Free energy of the six-state clock antiferromagnet on the honeycomb lattice

The infinite honeycomb lattice has sites A and B in each cell (x,y). The bonds are A–B, A–B(−1,0), A–B(0,−1) and their translates, where a bare letter means cell 0. Each site has an angle θ of 0 to 5 times 60°, and cᵢⱼ = 2cos(θᵢ − θⱼ). The Boltzmann weight has a factor (2/3)^cᵢⱼ for each bond. Z sums these weights on a box of N sites with free boundaries. Bound p = lim (ln Z)/N, which is −βf per site.

Bounds are rounded outwards (lower ones down, upper ones up). Gaps and percentages come from the printed numbers.

Give the states 0, 1, 2, 3, 4, 5 independent probabilities (2/37, 1/37, 2/37, 8/37, 16/37, 8/37) on A; (8/37, 16/37, 8/37, 2/37, 1/37, 2/37) on B. By Gibbs–Bogoliubov, p is at least any state's entropy plus its mean log weight, here 1.4378 − 0.9664 ln(2/3), so p ≥ 1.8296.

Order the sites by y, then x, then letter, and write the weight as a product of one factor W per site, which depends on that site and on a few earlier ones, its shield. Summing over the last site turns its W into a number R(shield), and so on backwards, so each site multiplies Z by between min R and max R. Moving a positive factor from some sites in one W to their translates in another leaves p unchanged, and can make R more even. Each site is numbered 0, and its shield 1, 2, … is the first k of its list, but always includes those before the semicolon, with which it interacts.
A: B(−1,0), B(0,−1); B(1,−1), B(2,−1), B(3,−1)
B: A; B(1,−1), B(−1,0), B(2,−1), B(3,−1)
Shield states are listed up to rotations and reflections of all the spins together.

With nothing moved, only the sites that interact with site 0 matter.
A: W = (2/3)^(c₀₁ + c₀₂), so R(00) = 0.198 + 2×0.444 + 2×2.250 + 5.063 ≈ 10.65, R(01) = 2×0.2963 + 2 + 2×3.3750 ≈ 9.343, R(02) = 2×0.667 + 0.444 + 2×1.500 + 2.250 = 7.028, R(03) = 6 = 6.000.
B: W = (2/3)^c₀₁, and R = 4/9 + 2×2/3 + 2×3/2 + 9/4 = 253/36 always.
Hence, rounding outwards, 6.000 × 253/36 ≤ e^(2p) ≤ 10.65 × 253/36, and 1.870 ≤ p ≤ 2.158.

At k = 2, move factors from 1,2 of A to 0,2 of B.
A: W = (2/3)^(c₀₁ + c₀₂) · (7/8)^c₁₂, so R(00) = 0.151 + 2×0.340 + 2×1.723 + 3.876 = 8.153, R(01) = 2×0.2593 + 2×0.8750 + 2×2.9531 ≈ 8.175, R(02) = 2×0.7619 + 0.5079 + 2×1.7143 + 2.5714 ≈ 8.032, R(03) = 6×1.3061 ≈ 7.837.
B: W = (2/3)^c₀₁ · (8/7)^c₀₂, so R(00) = 0.5805 + 2×0.7619 + 2×1.3125 + 1.7227 = 6.452, R(01) = 0.508 + 0.871 + 1.714 + 1.969 + 1.148 + 0.583 = 6.793, R(02) = 0.389 + 0.762 + 1.959 + 2.571 + 1.313 + 0.510 = 7.504, R(03) = 0.3403 + 2×0.5833 + 2×1.7143 + 2.9388 ≈ 7.874.
Hence, rounding outwards, 7.836 × 6.451 ≤ e^(2p) ≤ 8.175 × 7.875, and 1.961 ≤ p ≤ 2.083.

At k = 3, move factors from 1,2 of A to 0,2 of B; 2,3 of A to 3,0 of B and 1,2 of B to 0,3 of A.
A: W = (2/3)^(c₀₁ + c₀₂) · (13/15)^c₁₂ · (59/60)^c₂₃ · (18/19)^c₀₃. The 20 sums run from R(003) = 0.1710 + 2×0.3644 + 2×1.6558 + 3.5294 ≈ 7.741 to R(020) = 0.702 + 0.494 + 0.826 + 1.961 + 2.787 + 1.667 = 8.437.
B: W = (2/3)^c₀₁ · (15/13)^c₀₂ · (60/59)^c₀₃ · (19/18)^c₁₂. The 20 sums run from R(030) = 0.3099 + 2×0.5273 + 2×1.5275 + 2.5997 ≈ 7.019 to R(023) = 0.353 + 0.717 + 1.924 + 2.544 + 1.252 + 0.466 = 7.256.
Hence, rounding outwards, 7.740 × 7.019 ≤ e^(2p) ≤ 8.438 × 7.256, and 1.997 ≤ p ≤ 2.058.

At k = 4, move factors from 1,2 of A to 0,2 of B; 1,3 of A to 0,4 of B; 2,3 of A to 3,0 of B; 1,2 of B to 0,3 of A and 1,3 of B to 0,1 of A.
A: W = (2/3)^(c₀₁ + c₀₂) · (13/15)^c₁₂ · (56/57)^c₁₃ · (57/58)^c₂₃ · (18/19)^c₀₃ · (128/129)^c₀₁. The 112 sums run from R(0330) = 1.4614 + 2×1.3953 + 2×1.2719 + 1.2144 ≈ 8.010 to R(0210) = 0.6927 + 0.4409 + 0.7091 + 1.7916 + 2.8147 + 1.7503 ≈ 8.199.
B: W = (2/3)^c₀₁ · (15/13)^c₀₂ · (57/56)^c₀₄ · (58/57)^c₀₃ · (19/18)^c₁₂ · (129/128)^c₁₃. The 112 sums run from R(0300) = 0.326 + 2×0.546 + 2×1.523 + 2.546 = 7.010 to R(0213) = 0.361 + 0.747 + 1.975 + 2.524 + 1.220 + 0.462 = 7.289.
Hence, rounding outwards, 8.010 × 7.009 ≤ e^(2p) ≤ 8.200 × 7.289, and 2.013 ≤ p ≤ 2.046.

Next, arbitrary moved factors are optimized for each side separately, the lower one by a local search. The upper bound is then the Markov entropy decomposition, which replaces the entropy per site by that of a site given its shield. Gaps are relative to Δ = p − 1.7918, the gain over uniformly random states, which is 0.240 at the midpoint of the best bounds.
k | shield states | p ≥ | p ≤ | gap/Δ | time
1 | 5 | 1.915 | 2.158 | 101% | 0.1 s
2 | 8 | 1.980 | 2.080 | 42% | 0.1 s
3 | 40 | 2.011 | 2.051 | 17% | 0.2 s
4 | 224 | 2.0282 | 2.0354 | 3.0% | 2 s
5 | 1,312 | 2.0292 | 2.0348 | 2.3% | 0.9 s

Adding B(2,−1) for A and B(2,−1) for B at k = 4 divides the gap by 5.6, while adding B(3,−1) for A and B(3,−1) for B at k = 5 removes 22% of it. The Bethe approximation, 2.0289, lies 0.13% of Δ below the best lower bound. At k = 4, the upper bound is 2.158 with nothing moved, no better with one-site factors, 2.0364 with pairs and 2.0354 with triples, as with all factors.

The local distribution that attains the k = 5 upper bound has, uncertified, ⟨cᵢⱼ⟩ = −0.801, against −0.644 in the product state. With the weight (2/3)^(cᵢⱼ) changed to w^(cᵢⱼ), w = 40/63 gives p ≤ 2.0971 and w = 7/10 gives p ≤ 1.9798. As p is convex in ln w, with slope (3/2)⟨cᵢⱼ⟩, chords to p ≥ 2.0292 prove −0.93 ≤ ⟨cᵢⱼ⟩ ≤ −0.67, averaged over bonds. For the entropy s = p − (3/2)⟨cᵢⱼ⟩ ln(2/3) that means 1.46 ≤ s ≤ 1.63, out of ln 6 = 1.792.